Weighted Anderson clusters for the spin-(1, ½, ½, ½) Heisenberg chain of corner-sharing pentagons

Each cell n ∈ ℤ has spins aₙ, bₙ, cₙ and dₙ of lengths 1, ½, ½ and ½ (ħ = 1), and

H = Σₙ [aₙ·bₙ + bₙ·dₙ + dₙ·aₙ₊₁ + aₙ·cₙ + cₙ·aₙ₊₁].

Bound the ground-state energy per cell, e, by sharing each coupling among its copies in a finite cluster, equally and then optimally.

Gaps come from the printed, rounded bounds.

If the translates of K add up to H, then e is at least K's lowest level. All bounds are verified and rounded outwards. On the consecutive sites a₁, b₁, c₁, d₁, a₂ (written a₁…a₂), equal shares give

K = a₁·b₁ + b₁·d₁ + d₁·a₂ + a₁·c₁ + c₁·a₂.

The sectors of K begin at −3.3424 for total spin ½ (6 multiplets), −2.464 for 3/2 (7), −0.457 for 5/2 (4) and 2.25 for 7/2 (1). The lowest is a root of 64λ³ + 272λ² + 140λ − 181. So e ≥ −3.343.

On a₁…b₂, equal shares give

K = (1/2) (a₁·b₁ + a₂·b₂) + b₁·d₁ + d₁·a₂ + a₁·c₁ + c₁·a₂.

The sectors of K begin at −3.249 for total spin 0 (6 multiplets), −2.954 for 1 (13), −2.354 for 2 (11), −0.490 for 3 (5) and 2.25 for 4 (1). So e ≥ −3.249.

The lowest multiplet has ⟨a₁·b₁⟩ = −0.97 and ⟨a₂·b₂⟩ = −0.88. To first order, moving part of a positive coupling to a copy with a higher mean raises the level. Optimizing and rounding gives

K = 0.25 a₁·b₁ + 0.75 a₂·b₂ + b₁·d₁ + d₁·a₂ + a₁·c₁ + c₁·a₂.

The sectors of K begin at −3.232 for total spin 0, −3.225 for 1, −2.411 for 2, −0.549 for 3 and 2.25 for 4. So e ≥ −3.232.

Matrix-product states of bond dimension χ give e ≤ −2.640 (χ = 2), −2.757 (χ = 4), −2.805 (χ = 8), −2.820 (χ = 16), −2.826 (χ = 32) and −2.827 (χ = 48). For 11 of the 25 clusters tried, picked by their results, the table has the lower bound with equal shares, that level's total spin, and the bound with optimized shares. A gap is the distance to −2.827 as a fraction of |e| ≈ 2.827.

cluster | spins | states | equal shares | total spin | gap | optimized | gap | time
a₁…a₂ | 5 | 72 | −3.343 | ½ | 18% | −3.343 | 18% | 0.01 s
a₁…b₂ | 6 | 144 | −3.249 | 0 | 15% | −3.232 | 14% | 0.02 s
b₁…d₂ | 7 | 192 | −3.468 | 0 | 23% | −3.468 | 23% | 0.01 s
a₁…c₂ | 7 | 288 | −3.097 | ½ | 9.6% | −3.093 | 9.4% | 0.02 s
c₁…a₃ | 7 | 288 | −3.097 | ½ | 9.6% | −3.093 | 9.4% | 0.02 s
d₁…b₃ | 7 | 288 | −3.238 | ½ | 15% | −3.046 | 7.7% | 0.02 s
c₁…b₃ | 8 | 576 | −3.289 | 0 | 16% | −3.014 | 6.6% | 0.02 s
c₁…c₃ | 9 | 1152 | −3.286 | ½ | 16% | −2.978 | 5.3% | 0.05 s
a₁…b₃ | 10 | 3456 | −3.052 | ½ | 8.0% | −2.966 | 4.9% | 0.1 s
a₁…c₃ | 11 | 6912 | −3.043 | 0 | 7.6% | −2.937 | 3.9% | 0.2 s
c₁…b₄ | 12 | 13824 | −3.095 | ½ | 9.5% | −2.925 | 3.5% | 0.7 s

So −2.925 ≤ e ≤ −2.827. The lower bound comes from the row c₁…b₄, whose shares are listed below. Optimized, c₁…b₃ already beats the −3.043 of eleven spins with equal shares. The cluster b₁…d₂, which cuts a₁·b₁, a₁·c₁ on the left and d₂·a₃, c₂·a₃ on the right, leaves an optimized gap of 0.641, which is 2.9 times the 0.219 of d₁…b₃, which cuts b₁·d₁, c₁·a₂ on the left and b₃·d₃, a₃·c₃ on the right.

On c₁…b₄, the rounded shares below, listed from left to right, prove e ≥ −2.925. At the optimum, some state of the lowest level gives all copies of a term one mean. The means are uncertified.

term | copies' means at equal shares | new shares | common mean at the optimum | trial state
aₙ·bₙ | −0.31, −0.82, −0.96 | 0.45, 0.48, 0.07 | −0.724 | −0.722
bₙ·dₙ | −0.64, −0.18 | 0.61, 0.39 | −0.261 | −0.236
dₙ·aₙ₊₁ | −0.80, −0.32, −0.93 | 0.21, 0.58, 0.21 | −0.711 | −0.722
aₙ·cₙ | −0.80, −0.91 | 0.51, 0.49 | −0.628 | −0.574
cₙ·aₙ₊₁ | −0.80, −0.37, −0.20 | 0.15, 0.62, 0.23 | −0.600 | −0.574

Periodic rings have the uncertified energies per cell −2.9718 for 2 cells (below [−2.925, −2.827]) and −2.8352 for 3 (inside).

With coupling J on cₙ·aₙ₊₁, the cluster a₁…b₂ has these rounded best shares. The upper bounds use χ ≤ 16.

J | equal-share bound | shares of aₙ·bₙ | e ≥ | e ≤
0.25 | −3.100 | 1, 0 | −3.074 | −2.707
0.5 | −3.107 | 0.75, 0.25 | −3.102 | −2.698
1.5 | −3.542 | 0.32, 0.68 | −3.503 | −3.234
2 | −3.924 | 0.36, 0.64 | −3.881 | −3.703